Is there a gap in a qutrit chain with the move 02 ↔ 10?

Each site of an infinite chain has the states |0⟩, |1⟩, |2⟩, and H = Σhᵢ, where hᵢ acts on 2 consecutive sites as P₁ + (1/2)P₂, with orthogonal projectors on
P₁: 2|02⟩ − |10⟩
P₂: |21⟩
Bound Δ, the infimum of the positive spectrum over all finite defects and domain walls between zero-energy states.

All bounds are rounded outwards (lower ones down, upper ones up). The percentage width comes from the printed bounds.

The moves conserve the count N(1) + N(2). Up to period 3, the repeating patterns on which no term acts are 0, 1, 2 and 012.

Upper bounds. H maps a finite defect in such patterns only to other shapes and positions of it, and any positive level among these is at least Δ (z is the Bloch phase per step, tried at ±1). A search of hundreds of defects for low levels gave these examples:
- …111 0 222… only hops, in steps of 1. On it 5H = 5 − 2z − 2z⁻¹. At z = 1 this is 1/5.
- …000 2 111… and …000 10 111… form a closed class, which stays in place. On it 10H = [[13,−4], [−4,2]]. Here the lowest level is (15 − √185)/20 ≤ 0.06993.
- …000 21 000…, …000 101 000…, …000 202 000… and …000 1002 000… form a closed class, which stays in place. On it 10H = [[15,−4,−4,0], [−4,4,0,−4], [−4,0,16,−4], [0,−4,−4,10]]. Here the lowest level is at most 0.0570714, a root of 50x³ − 175x² + 150x − 8.

On 3 sites, h₁+h₂ splits the strings on which it acts into connected classes:
002 010 (and 1 more with this spectrum): [[4,−2], [−2,1]]/5, eigenvalues 0, 1
021 101: [[13,−4], [−4,2]]/10, characteristic polynomial 10x² − 15x + 1, eigenvalues (15 − √185)/20, (15 + √185)/20
022 102 110: [[4,−2,0], [−2,5,−2], [0,−2,1]]/5, eigenvalues 0, 3/5, 7/5
121 (and 3 more with this spectrum): 1/2
202 210: [[8,−4], [−4,7]]/10, characteristic polynomial 10x² − 15x + 4, eigenvalues (15 − √65)/20, (15 + √65)/20

A short certificate, checked exactly, is M = 0.313{h₁,h₂} + 0.459{h₂,h₃} + 0.228{h₃,h₄} + 0.45{h₁,h₃} + 0.55{h₂,h₄} + {h₁,h₄} + ΣᵢΣ_P aᵢ(P) g(P) Pᵢ ≥ 0, where h = Σg(P) P:
projector | g | a₁, a₂, a₃, a₄ | g − Σa
P₁ | 1 | 0.26, 0.41, 0.26, 0.054 | 0.016
P₂ | 1/2 | 0.024, 0.171, 0.208, 0.081 | 0.016
The anticommutators have total weight 1 at each distance up to 3, as in H², and farther terms commute and have products ≥ 0. So the translates of M add up to at most H² − 0.016H, and Δ ≥ 0.016.

Lower bounds. Let εₘ be the least nonzero level of m consecutive terms with open ends. Terms more than 1 apart commute, so their products are ≥ 0, and ‖h‖ ≤ 1. Squaring the block and adding its translates, as Knabe did, then gives Δ ≥ (mεₘ − 1)/(m − 1), which no length below makes positive. More flexibly, a semidefinite program makes Σᵢⱼhᵢhⱼ/(m − |i − j|) − γΣhᵢ/m + Y⊗1 − 1⊗Y ≥ 0 on the block, where Y acts on the excited states of m − 1 terms, within each class of strings that they connect. Over all translates Y cancels and only distant products are missing, so H² ≥ γH and Δ ≥ γ.
m | largest matrix | εₘ ≥ | in the class of | unknowns in Y | γ | seconds
2 | 3 | 0.0699 | 021 | 2 | fails (≈ −0.23) | 0.02
3 | 4 | 0.0570 | 0202 | 15 | none | 0.04
4 | 6 | 0.0570 | 00202 | 73 | 0.0467 | 0.4
5 | 9 | 0.0570 | 000202 | 303 | 0.0570713 | 1
6 | 12 | 0.0570 | 0000202 | – | not run | 0.3
7 | 18 | 0.0570 | 00000202 | – | not run | 0.7

What mattered at m = 5. Each version of that inequality is limited by a worst block state (uncertified), whose products at distance 0, 1, … add up to about the best γ, in units of its energy. With Y = 0 it has 12, 33, 27, 27, 1% of its energy on successive terms (averaged over degenerate states), whereas Y forces equal shares.
version | % of its energy in the leading parts of h | products by distance | γ
Y = 0 | P₂: 67, P₁: 33 | 0.664, −0.783, 0.037, ≈0, ≈0 | none
no products beyond distance 1 | P₂: 56, P₁: 44 | 0.722, −0.749 | none
full | P₂: 70, P₁: 30 | 0.6491, −0.6217, 0.0297, ≈0, ≈0 | 0.0570713

So 0.0570713 ≤ Δ ≤ 0.0570714, a width of under 0.001% of the upper bound.